Critical couplings of two, three and many bosons with the attraction r⁴e^(−r)

In the 3D continuum (ħ = 1), N bosons have H = Σ pᵢ²/2 − gΣ v(rᵢⱼ), with v = r⁴e^(−r). Let g(N) be the infimum of the g at which H takes negative values. Bound g(3), and compare with g(2).

Final and intermediate bounds are rounded outwards (lower ones down, upper ones up), with the terms of ⟨v⟩ rounded down and the closing ranges of g inwards. Gaps come from the printed bounds.

1. Reduction to a pair. Since Σ pᵢ² ≥ Σ (pᵢ − pⱼ)²/N, H is at least 2/N of a sum of two-body Hamiltonians with coupling Ng/2. So g(N) ≥ 2g(2)/N. As v ≥ 0, by Birman and Schwinger 1/g(2) is the largest eigenvalue of the s-wave kernel K = √v(r)·min(r, r′)·√v(r′) on r > 0. No eigenvalue is negative, so the largest lies between tr K²/tr K and √(tr K²) ≤ tr K.

2. The trace. tr K = ∫rv dr = 120, so g(2) ≥ 0.008333 and g(3) ≥ 2·0.008333/3 ≥ 0.00555.

3. The trace of the square. tr K² = 2∫vI dr, where I = ∫₀ʳ s²v ds = 720 − (720 + 720r + 360r² + 120r³ + 30r⁴ + 6r⁵ + r⁶)e^(−r). Collecting equal exponents, tr K² = 2(17280 − 100305/8) = 37935/4. So 0.01026 ≤ 1/√(tr K²) ≤ g(2) ≤ tr K/tr K² ≤ 0.01266, and g(3) ≥ 2·0.01026/3 = 0.00684.

4. Three bosons. In exp(−(1/16)(r₁₂ + r₁₃ + r₂₃)), integrating out the third particle gives r₁₂ the density (r²/448 + r³/3584 + r⁴/86016)e^(−r/4), so ⟨v⟩ ≥ 0.33704 + 0.23592 + 0.06291 = 0.63587. By parts, the kinetic energy for each pair is (1/16)⟨1/r⟩ = 5/896, and ⟨H⟩ < 0 once g⟨v⟩ exceeds it. So g(3) ≤ (5/896)/0.63587 ≤ 0.00878.

5. Many bosons. With all in e^(−r/5), r₁₂ has the density (r²/250 + r³/625 + 2r⁴/9375)e^(−0.4r), so ⟨v⟩ ≥ 0.2732 + 0.5464 + 0.4163 = 1.2359. The relative kinetic energy is 0.02(N − 1), against gN(N − 1)⟨v⟩/2. So N·g(N) ≤ 0.04/1.2359 ≤ 0.03237, while step 1 gives N·g(N) ≥ 0.02052.

Result: 0.00684 ≤ g(3) ≤ 0.00878. Relative to the lower bound on g(2), 0.01026, the gaps are 31.5% (trace) and 18.9% (trace of the square). For 0.00878 < g < 0.01026, three bind and two don't. For 0.00648 < g < 0.00684, five have negative energy and three don't. Numerically g(2) ≈ 0.01035 (uncertified).